Concavity in a coupling for a lattice exciton on the complete bipartite graph of 2 + 3 sites

The bonds ⟨ij⟩ are 1–3, 1–4, 1–5, 2–3, 2–4, 2–5. An electron hops with amplitude −t and a hole with −t′. They have energy U on the same site and V on bonded sites. Bound the lowest eigenvalue E(U) over the whole range given, and at its midpoint the ground-state mean O of dH/dU, which is the projector on sharing a site.
  (a) t = 2; t′ = 1; V = 0; −5 ≤ U ≤ −1
  (b) t = 1; t′ = 3; V = 0; −4 ≤ U ≤ −2
  (c) t = 1; t′ = 2; V = 0; −5 ≤ U ≤ 1
  (d) t = 1; t′ = 3; V = 0; −14 ≤ U ≤ −10

Bounds are rounded outwards (lower ones down, upper ones up). Percentages come from the rounded numbers as printed.

(a) Let ψ depend on the particles' sites, in the order named. No off-diagonal element is positive, so by Perron–Frobenius some ground state is nonnegative and has every symmetry. Up to the site permutations (3 4 5), (1 2) and (3 4), the amplitudes (with their weights) are ψ₁ on [1,1] (2), ψ₂ on [1,2] (2), ψ₃ on [1,3] (6), ψ₄ on [3,1] (6), ψ₅ on [3,3] (3), ψ₆ on [3,4] (6). The weight w counts the configurations that share an amplitude. H is symmetric for the squared norm Σ wψ², and ⟨H⟩ = Σ wψ(Hψ)/Σ wψ². On the amplitudes, H acts as
  (Hψ)₁ = Uψ₁ − 3ψ₃ − 6ψ₄
  (Hψ)₂ = −3ψ₃ − 6ψ₄
  (Hψ)₃ = −ψ₁ − ψ₂ − 2ψ₅ − 4ψ₆
  (Hψ)₄ = −2ψ₁ − 2ψ₂ − ψ₅ − 2ψ₆
  (Hψ)₅ = −4ψ₃ − 2ψ₄ + Uψ₅
  (Hψ)₆ = −4ψ₃ − 2ψ₄

For any positive ψ, the lowest level is a weighted average of the entry-by-entry ratios Hψ/ψ, as the overlap of ψ with that nonnegative ground state shows. So the least ratio is a lower bound (Barta). Barta's bound at the two ends:
  at U = −5, ψ = (50, 23, 22, 23, 33, 15) gives Hψ = (−454, −204, −199, −209, −299, −134) and E ≥ −209/23 ≥ −9.09
  at U = −1, ψ = (52, 45, 38, 38, 35, 30) gives Hψ = (−394, −342, −287, −289, −263, −228) and E ≥ −289/38 ≥ −7.61
A minimum of linear functions is concave, so in between E lies above the chord through these bounds: E ≥ −7.24 + 0.37U.

The trial state (14, 9, 8, 8, 9, 6) gives
  E ≤ [−2016 − 1296 − 3120 − 3216 − 1296 − 1728 + (392 + 243)U]/(392 + 162 + 384 + 384 + 243 + 216) = (−12672 + 635U)/1781,
so −8.350 ≤ E(−3) ≤ −8.18. The midpoint's ground state is a trial state at both ends, so E(midpoint ± s) ≤ E(midpoint) ± sO. Thus (−7.61 + 8.18)/2 ≤ O ≤ (−8.18 + 9.09)/2, or 0.285 ≤ O ≤ 0.455. Numerically (uncertified) E(−3) ≈ −8.187 and O ≈ 0.363, so the range is 47% of |O|.

(b) Now
  (Hψ)₁ = Uψ₁ − 9ψ₃ − 3ψ₄
  (Hψ)₂ = −9ψ₃ − 3ψ₄
  (Hψ)₃ = −3ψ₁ − 3ψ₂ − ψ₅ − 2ψ₆
  (Hψ)₄ = −ψ₁ − ψ₂ − 3ψ₅ − 6ψ₆
  (Hψ)₅ = −2ψ₃ − 6ψ₄ + Uψ₅
  (Hψ)₆ = −2ψ₃ − 6ψ₄

Barta's bound at the two ends:
  at U = −4, ψ = (41, 26, 24, 23, 27, 17) gives Hψ = (−449, −285, −262, −250, −294, −186) and E ≥ −285/26 ≥ −10.97
  at U = −2, ψ = (55, 44, 38, 37, 36, 29) gives Hψ = (−563, −453, −391, −381, −370, −298) and E ≥ −381/37 ≥ −10.30
The chord gives E ≥ −9.63 + 0.335U.

The trial state (15, 11, 10, 9, 10, 7) gives
  E ≤ [−3510 − 2574 − 6120 − 5292 − 2220 − 3108 + (450 + 300)U]/(450 + 242 + 600 + 486 + 300 + 294) = (−22824 + 750U)/2372,
so −10.635 ≤ E(−3) ≤ −10.57. The ends then give (−10.3 + 10.57) ≤ O ≤ (−10.57 + 10.97), or 0.270 ≤ O ≤ 0.400. Numerically E(−3) ≈ −10.577 and O ≈ 0.318, so the range is 41% of |O|.

(c) Now
  (Hψ)₁ = Uψ₁ − 6ψ₃ − 3ψ₄
  (Hψ)₂ = −6ψ₃ − 3ψ₄
  (Hψ)₃ = −2ψ₁ − 2ψ₂ − ψ₅ − 2ψ₆
  (Hψ)₄ = −ψ₁ − ψ₂ − 2ψ₅ − 4ψ₆
  (Hψ)₅ = −2ψ₃ − 4ψ₄ + Uψ₅
  (Hψ)₆ = −2ψ₃ − 4ψ₄

Barta's bound at the two ends:
  at U = −5, ψ = (50, 23, 23, 22, 33, 15) gives Hψ = (−454, −204, −209, −199, −299, −134) and E ≥ −209/23 ≥ −9.09
  at U = 1, ψ = (51, 58, 46, 47, 35, 39) gives Hψ = (−366, −417, −331, −335, −245, −280) and E ≥ −331/46 ≥ −7.20
The chord gives E ≥ −7.515 + 0.315U.

The trial state (14, 10, 9, 9, 9, 7) gives
  E ≤ [−2268 − 1620 − 3834 − 3780 − 1458 − 2268 + (392 + 243)U]/(392 + 200 + 486 + 486 + 243 + 294) = (−15228 + 635U)/2101,
so −8.145 ≤ E(−2) ≤ −7.85. The ends then give (−7.2 + 7.85)/3 ≤ O ≤ (−7.85 + 9.09)/3, or 0.216 ≤ O ≤ 0.414. Numerically E(−2) ≈ −7.854 and O ≈ 0.303, so the range is 65% of |O|.

(d) Now
  (Hψ)₁ = Uψ₁ − 9ψ₃ − 3ψ₄
  (Hψ)₂ = −9ψ₃ − 3ψ₄
  (Hψ)₃ = −3ψ₁ − 3ψ₂ − ψ₅ − 2ψ₆
  (Hψ)₄ = −ψ₁ − ψ₂ − 3ψ₅ − 6ψ₆
  (Hψ)₅ = −2ψ₃ − 6ψ₄ + Uψ₅
  (Hψ)₆ = −2ψ₃ − 6ψ₄

Barta's bound at the two ends:
  at U = −14, ψ = (27, 5, 7, 6, 17, 3) gives Hψ = (−459, −81, −119, −101, −288, −50) and E ≥ −17
  at U = −10, ψ = (55, 16, 19, 17, 35, 10) gives Hψ = (−772, −222, −268, −236, −490, −140) and E ≥ −268/19 ≥ −14.11
The chord gives E ≥ −6.885 + 0.7225U.

The trial state (14, 3, 4, 4, 9, 2) gives
  E ≤ [−1344 − 288 − 1536 − 1344 − 864 − 384 + (392 + 243)U]/(392 + 18 + 96 + 96 + 243 + 24) = (−5760 + 635U)/869,
so −15.555 ≤ E(−12) ≤ −15.39. The ends then give (−14.11 + 15.39)/2 ≤ O ≤ (−15.39 + 17)/2, or 0.640 ≤ O ≤ 0.805. Numerically E(−12) ≈ −15.416 and O ≈ 0.738, so the range is 22% of |O|.